Free energy of the Blume–Emery–Griffiths model on the diamond lattice

The infinite diamond lattice has sites A and B in each cell (x,y,z). The bonds are A–B, A–B(−1,0,0), A–B(0,−1,0), A–B(0,0,−1) and their translates, where a bare letter means cell 0. Each site has a spin σ = +1, 0 or −1. The Boltzmann weight has a factor (11/10)^(σᵢσⱼ) · (1/2)^(σᵢ²σⱼ²) for each bond and 2^(σᵢ²) for each site. Z sums these weights on a box of N sites with free boundaries. Bound p = lim (ln Z)/N, which is −βf per site.

Bounds are rounded outwards (lower ones down, upper ones up), and the gaps between them come from the printed numbers.

Give the states +, 0, − independent probabilities (1/4, 1/2, 1/4) on every site. By Gibbs–Bogoliubov, p is at least any state's entropy plus its mean log weight, here 1.03972 + (1/2) ln(1/2) + (1/2) ln 2, so p ≥ 1.0397.

Order the sites by z, then y, then x, then letter, and write the weight as a product of one factor W per site, which depends on that site and on a few earlier ones, its shield. Summing over the last site turns its W into a number R(shield), and so on backwards, so each site multiplies Z by between min R and max R. Moving a positive factor from some sites in one W to their translates in another leaves p unchanged, and can make R more even. Each site is numbered 0, and its shield 1, 2, … is the first k of its list, but always includes those before the semicolon, with which it interacts.
A: B(−1,0,0), B(0,−1,0), B(0,0,−1); B(1,−1,0), B(0,1,−1), B(1,0,−1), B(1,1,−1), B(2,−1,0)
B: A; B(1,−1,0), B(0,1,−1), B(1,0,−1), B(−1,0,0), B(1,1,−1), B(2,−1,0), B(0,2,−1)
Shield states are listed up to reversing all spins.

With nothing moved, only the sites that interact with site 0 matter.
A: W = (11/10)^(σ₀σ₁ + σ₀σ₂ + σ₀σ₃) · (1/2)^(−σ₀² + σ₀²σ₁² + σ₀²σ₂² + σ₀²σ₃²), so R(+++) = 0.333 + 1 + 0.188 = 1.521, R(++0) = R(+0+) = R(0++) = 0.605 + 1 + 0.413 = 2.018, R(++−) = R(+−+) = R(+−−) = 0.275 + 1 + 0.227 = 1.502, R(+00) = R(0+0) = R(00+) = 1.100 + 1 + 0.909 = 3.009, R(+0−) = R(+−0) = R(0+−) = 2×0.500 + 1 = 2.000, R(000) = 2×2.000 + 1 = 5.000.
B: W = (11/10)^(σ₀σ₁) · (1/2)^(−σ₀² + σ₀²σ₁²), so R(+) = 11/10 + 1 + 10/11 = 331/110, R(0) = 2×2 + 1 = 5.
Hence, rounding outwards, 1.502 × 331/110 ≤ e^(2p) ≤ 5.000 × 5, and 0.754 ≤ p ≤ 1.610.

At k = 1, move factors from 1 of A to 0 of B; 2 of A to 0 of B; 3 of A to 0 of B and 1 of B to 0 of A.
A: W = (11/10)^(σ₀σ₁ + σ₀σ₂ + σ₀σ₃) · (1/2)^(−σ₀² + σ₀²σ₁² + σ₀²σ₂² + σ₀²σ₃²) · (24/17)^(σ₁² + σ₂² + σ₃²) · (12/17)^(σ₀²), so R(+++) = 0.661 + 2.814 + 0.373 = 3.848, R(++0) = R(+0+) = R(0++) = 0.8512 + 1.9931 + 0.5814 ≈ 3.426, R(++−) = R(+−+) = R(+−−) = 0.546 + 2.814 + 0.451 = 3.811, R(+00) = R(0+0) = R(00+) = 1.096 + 1.412 + 0.906 = 3.414, R(+0−) = R(+−0) = R(0+−) = 2×0.7034 + 1.9931 ≈ 3.400, R(000) = 2×1.412 + 1 = 3.824.
B: W = (11/10)^(σ₀σ₁) · (1/2)^(−σ₀² + σ₀²σ₁²) · (17/24)^(3σ₀²) · (17/12)^(σ₁²), so R(+) = 0.5538 + 1.4167 + 0.4577 ≈ 2.428, R(0) = 2×0.711 + 1 = 2.422.
Hence, rounding outwards, 3.399 × 2.421 ≤ e^(2p) ≤ 3.848 × 2.429, and 1.053 ≤ p ≤ 1.118.

Next, arbitrary moved factors are optimized for each side separately, the lower one by a local search. The upper bound is then the Markov entropy decomposition, which replaces the entropy per site by that of a site given its shield. Gaps are relative to Δ = p − 0.9446, the gain over uniformly random states, which is 0.127 at the midpoint of the best bounds.
k | shield states | p ≥ | p ≤ | gap/Δ | time
1 | 16 | 1.055 | 1.116 | 48% | 0.2 s
2 | 19 | 1.056 | 1.092 | 28% | 0.1 s
3 | 28 | 1.056 | 1.092 | 28% | 0.2 s
4 | 82 | 1.0682 | 1.0753 | 5.6% | 0.3 s
5 | 244 | 1.0685 | 1.0751 | 5.2% | 0.5 s
6 | 730 | 1.0703 | 1.0733 | 2.4% | 1 s
7 | 2,188 | 1.0703 | 1.0733 | 2.4% | 3 s
8 | 6,562 | 1.0706 | 1.0733 | 2.1% | 22 s

Adding B(1,−1,0) for A and B(1,0,−1) for B at k = 4 divides the gap by 5.1, while adding B(1,1,−1) for A and B(2,−1,0) for B at k = 7 doesn't change it to the digits shown. The Bethe approximation, 1.0715, is not excluded by the bounds. At k = 5, the upper bound is 1.610 with nothing moved, 1.1151 with one-site factors, 1.0753 with pairs and 1.0751 with triples, as with all factors.

The local distribution that attains the k = 8 upper bound has, uncertified, ⟨σᵢσⱼ⟩ = 0.019, ⟨σᵢ²σⱼ²⟩ = 0.204 and ⟨σᵢ²⟩ = 0.501, against 0, 0.250 and 0.500 in the product state. With the weight 2^(σᵢ²) changed to w^(σᵢ²), w = 5/3 gives p ≤ 0.9841 and w = 12/5 gives p ≤ 1.1669. As p is convex in ln w, with slope ⟨σᵢ²⟩, chords to p ≥ 1.0706 prove 0.474 ≤ ⟨σᵢ²⟩ ≤ 0.529, averaged over sites.